Magnetization steps of spins 1 on a square antiprism

All 8 sites have spin s = 1. H = Σ J Sᵢ·Sⱼ over 16 bonds:
J = 2 on 1–2, 1–4, 2–3, 3–4, 5–6, 5–8, 6–7, 7–8
J = 1 on 1–5, 1–6, 2–6, 2–7, 3–7, 3–8, 4–5, 4–8
Bound the lowest energy E(S) of each total spin. With M the total Sᶻ, which M are provably the ground state's in H − hM?

Bounds on E(S) are rounded outwards (lower ones down, upper ones up). Gaps, steps and percentages come from the printed numbers.

The polarized state has E(8) = 8×2 + 8×1 = 24. A magnon Σ uᵢS⁻ᵢ lowers this by ε if εuᵢ = Σⱼ J sⱼ(uᵢ − uⱼ). Here Σⱼ J sⱼ is 6 on every site, which leads to ε(ε − 4)(ε − 10)²(ε² − 12ε + 34)² = 0. The largest ε is 10 (2-fold). With each spin split into 2s spins 1/2, magnons are bosons whose hard cores and SᶻSᶻ repulsion (J > 0) only raise the energy, so E(8 − k) ≥ 24 − 10k, and ε is the saturation field. A mode with this ε has u = 1 on {1,3} and −1 on {2,4}, and 0 elsewhere.

For S = 2, split H − 3M into solvable pieces and their symmetry images, whose minima add up to a lower bound. S(A) sums the spins on the sites A, and a ⊗ b → c gives the sizes of two spins and of their sum. M′ is a piece's own M:
  0.25 S(1,2,6)² − 0.5M′ is least at spin 0: 0.25×0 − 0.5×0 = 0 [8 images]
  1.5 S(1,3)·S(2,4) − 1.5M′ is least at 2 ⊗ 2 → 0: 1.5×(−6) − 1.5×0 = −9; likewise S(5,7)·S(6,8)
Bonds in several pieces get their full J: 1.5 + 0.5 = 2 on 1–2; 2×0.5 = 1 on 1–5 (and bonds equivalent by symmetry). The pieces' fields total 1.5 + 3×0.5 = 3 on every site. Subtract the squares' s(s+1) terms, 12. The sum is −2×9 − 12 = −30, so at M = S, E(S) ≥ −30 + 3S.

A moment bound minimizes ⟨H⟩ requiring only ⟨O†O⟩ ≥ 0 for spin polynomials O of a given degree (at degree 3, scalars and vectors on connected sites), and that S² acts as S(S+1) in the moments used. From degree 2 it also uses two facts about a sector's lowest state: ⟨[H, Sᵢ·Sⱼ×Sₖ]⟩ = 0, and ⟨[O, [H, O]]⟩ ≥ 0 for O = Σ c Sᵢ·Sⱼ. At S = 2 the sizes are 4 (<0.1 s), 42 (<0.1 s) and 237 (0.2 s) moments. Certified bounds on E(S), with the pieces retuned for each S:
S | multiplets | magnons ≥ | pieces ≥ | degree 1 ≥ | degree 2 ≥ | degree 3 ≥ | trial ≤
7 | 7 | 14.000 | 13.500 | 2.999 | 13.551 | 13.999 | 14.000
6 | 28 | 4.000 | 3.000 | −5.751 | 4.361 | 4.468 | 4.469
5 | 76 | −6.000 | −5.500 | −13.251 | −3.568 | −3.368 | −3.067
4 | 154 | −16.000 | −13.000 | −19.501 | −10.237 | −10.126 | −10.100
3 | 238 | −26.000 | −19.000 | −24.501 | −15.643 | −15.536 | −15.130
2 | 280 | −36.000 | −24.000 | −28.251 | −19.783 | −19.671 | −19.637
1 | 232 | −46.000 | −27.000 | −30.751 | −22.648 | −22.425 | −22.134
0 | 91 | −56.000 | −30.000 | −32.001 | −24.187 | −24.124 | −24.123

Relative to the spectrum's width, about 24 + 24.123 = 48.123, the worst gaps to the trial energies are 66% for magnons (at S = 0), 12% for pieces (at S = 0), 23% for degree 1 (at S = 7), 1.1% for degree 2 (at S = 1) and 0.84% for degree 3 (at S = 3).

M = S is lowest wherever its trial energy − hS is below the lower bound − hS′ of every other spin S′. That proves these steps below saturation:
  M = 0 between h = 0 and −22.425 + 24.123 = 1.698
  M = 1 between h = −22.134 + 24.124 = 1.99 and −19.671 + 22.134 = 2.463
  M = 2 between h = −19.637 + 22.425 = 2.788 and −15.536 + 19.637 = 4.101
  M = 3 between h = −15.13 + 19.671 = 4.541 and −10.126 + 15.13 = 5.004
  M = 4 between h = −10.1 + 15.536 = 5.436 and −3.368 + 10.1 = 6.732
  M = 5 between h = −3.067 + 10.126 = 7.059 and 4.468 + 3.067 = 7.535
  M = 6 between h = 4.469 + 3.368 = 7.837 and 14 − 4.469 = 9.531
  M = 7 between h = 14 − 4.468 = 9.532 and 24 − 14 = 10
The widest of these, at M = 0, spans 17% of the saturation field.